Two-dimensional BC¹⁰⁺ at a bond length of 0.3, odd in x: finding a lower bound with a short, complete proof

An electron moves in the xz plane around two fixed nuclei on the z axis: A, of charge 6, at z = −0.15, and B, of charge 5, at z = 0.15. Its distances are a from A and b from B. E is the lowest level that is odd in x. In atomic units, without the constant Coulomb energy between A and B,
  H = −∇²/2 + V, with V = −6/a − 5/b.
A large variational calculation gives E ≈ −21.1420 (computed), and the continuum for this symmetry starts at 0. The task is to prove a lower bound without a basis set.

The configurations are |a − b| ≤ 0.3 ≤ a + b. Let c = (a² + b² − 0.09)/(2ab), the cosine of the angle between the directions to A and B. The lowest state is unique and has no nodes beyond those that its symmetry forces, so it is χ times a function of a and b, where χ = x. As ∇²χ = 0, ∇²(χf) = χΔf, where Δf = ∇²f + 2∇χ·∇f/χ. Then
  |∇a|² = 1, |∇b|² = 1, ∇a·∇b = c, Δa = 3/a, Δb = 3/b.

The local energy of φ = χ exp(−S) is
  W = Hφ/φ = V + ΔS/2 − |∇S|²/2.
For any state ψ of this form, integration by parts gives ⟨ψ|H − W|ψ⟩ = ∫|∇ψ − ψ∇φ/φ|²/2 ≥ 0, so E ≥ inf W (Barta's inequality). Here S must be finite inside the region. It may have cusps, but no kink across a line, which would add a delta function to W. To be checked by hand, the proof must be short, so allow at most 30 terms in the numerator of W minus a constant, as one fraction in a and b. Limits are for ε → 0⁺. Proved bounds are rounded outwards.

A beam search adds simple terms to S one at a time, within that limit, with constants sized from the variational calculation. At each step it keeps up to three forms of S, judged by their gap to the computed E and the length of the numerator, and in all it tries about 100. The steps below retrace the start of the winning form, and show in hindsight that all but the last fall short of the final bound. Each new term is compared with others that are picked afterwards, from those that do clearly worse, or from the best few of those that are too long for the search.

Start with S = αa + βb, for which
  W = 3(α − 4)/(2a) + (3β − 10)/(2b) − α²/2 − β²/2 − αβc.
A search over simple configurations finds a few that bound inf W from above.
  At a = ε, b = 0.3 + ε (at A), εW tends to C₁ = 3α/2 − 6, which must not be negative.
  At a = 0.5, b = 0.2 (on the axis, on the side of B), W is W₁ = −α²/2 − αβ − β²/2 + 3α + 15β/2 − 37.
So inf W ≤ W₁ + 3C₁ = −α²/2 − αβ − β²/2 + 15α/2 + 15β/2 − 55 = −215/8 − (2α + 2β − 15)²/8. Whatever the coefficients, that is at most −26.8.

Some candidates for a term γf, with all the coefficients optimized (computed):
  f | terms in the numerator | best γ | inf W
  ab/(0.3 + ab) | 32 | 1.6 | −24.2
  ln(0.8 + a − b) | 15 | 2.0 | −22.1
  (a − b)² | 15 | −1.4 | −21.6
  ab/(0.3 + a + b) | 21 | 4.1 | −22.5
The winning form has f = (a − b)², for which Δf = 16 − 6a/b − 6b/a − 4c, so that S = αa + βb + γ(a − b)².
The winning form has one more term, ln(0.3 + a + b), which raises inf W to about −21.219 (computed). But no short proof is found beyond this step, so stop here.
This step's optimum has α ≈ 3.43, β ≈ 2.68 and γ ≈ −1.38. To leave room to round the coefficients, aim for E ≥ −21.7. No short proof of that is found, so settle for E ≥ −21.8.

Round the coefficients to fractions one at a time, optimizing the rest again. Repeat with larger denominators, and keep the shortest proof found. With S = 7a/2 + 11b/4 − 11(a − b)²/8,
  ∂S/∂a = 7/2 − 11(a − b)/4
  ∂S/∂b = 11/4 + 11(a − b)/4
  ΔS = 21/(2a) + 33/(4b) − 22 + 33a/(4b) + 33b/(4a) + 11c/2
Multiply W + 21.8 by D = 3200ab, which is positive, one part at a time:
  D(V + 21.8) = −16000a − 19200b + 69760ab
  DΔS/2 = −396 + 13200a + 16800b + 17600a² − 35200ab + 17600b²
  D|∇S|²/2 = 100ab(14 − 11a + 11b)² + 11(1 + a − b)(14 − 11a + 11b)(−9 + 100a² + 100b²) + 12100ab(1 + a − b)²
    = −1386 − 297a + 297b + 16489a² + 29522ab + 16489b² + 3300a³ − 9900a²b + 9900ab² − 3300b³ − 12100a⁴ + 48400a³b − 72600a²b² + 48400ab³ − 12100b⁴
  N = D(W + 21.8) = 990 − 2503a − 2697b + 1111a² + 5038ab + 1111b² − 3300a³ + 9900a²b − 9900ab² + 3300b³ + 12100a⁴ − 48400a³b + 72600a²b² − 48400ab³ + 12100b⁴
Put a = 3v/10 + w and b = 3/10 − 3v/10 + w, with 0 ≤ v ≤ 1 and w ≥ 0. Then
  25N = 11700 − 25176v − 75550w + 79200v² + 181500w² − 96228v³ + 39204v⁴
    Its terms come closest to cancelling near v = 1, w = 0.21, so try simple squares, including some that are small there, and choose among them by linear programming:
    = 891(2 − 7v + 5v²)² + 5687(1 − 5w)² + 2335(1 − 4w)² + 57(1 − v)²(2 + 297v²) + 678v² + 1965w²
In the final forms, every term is a product of squares and of factors that are nonnegative in the allowed ranges, so W ≥ −21.8 everywhere, and E ≥ −21.8.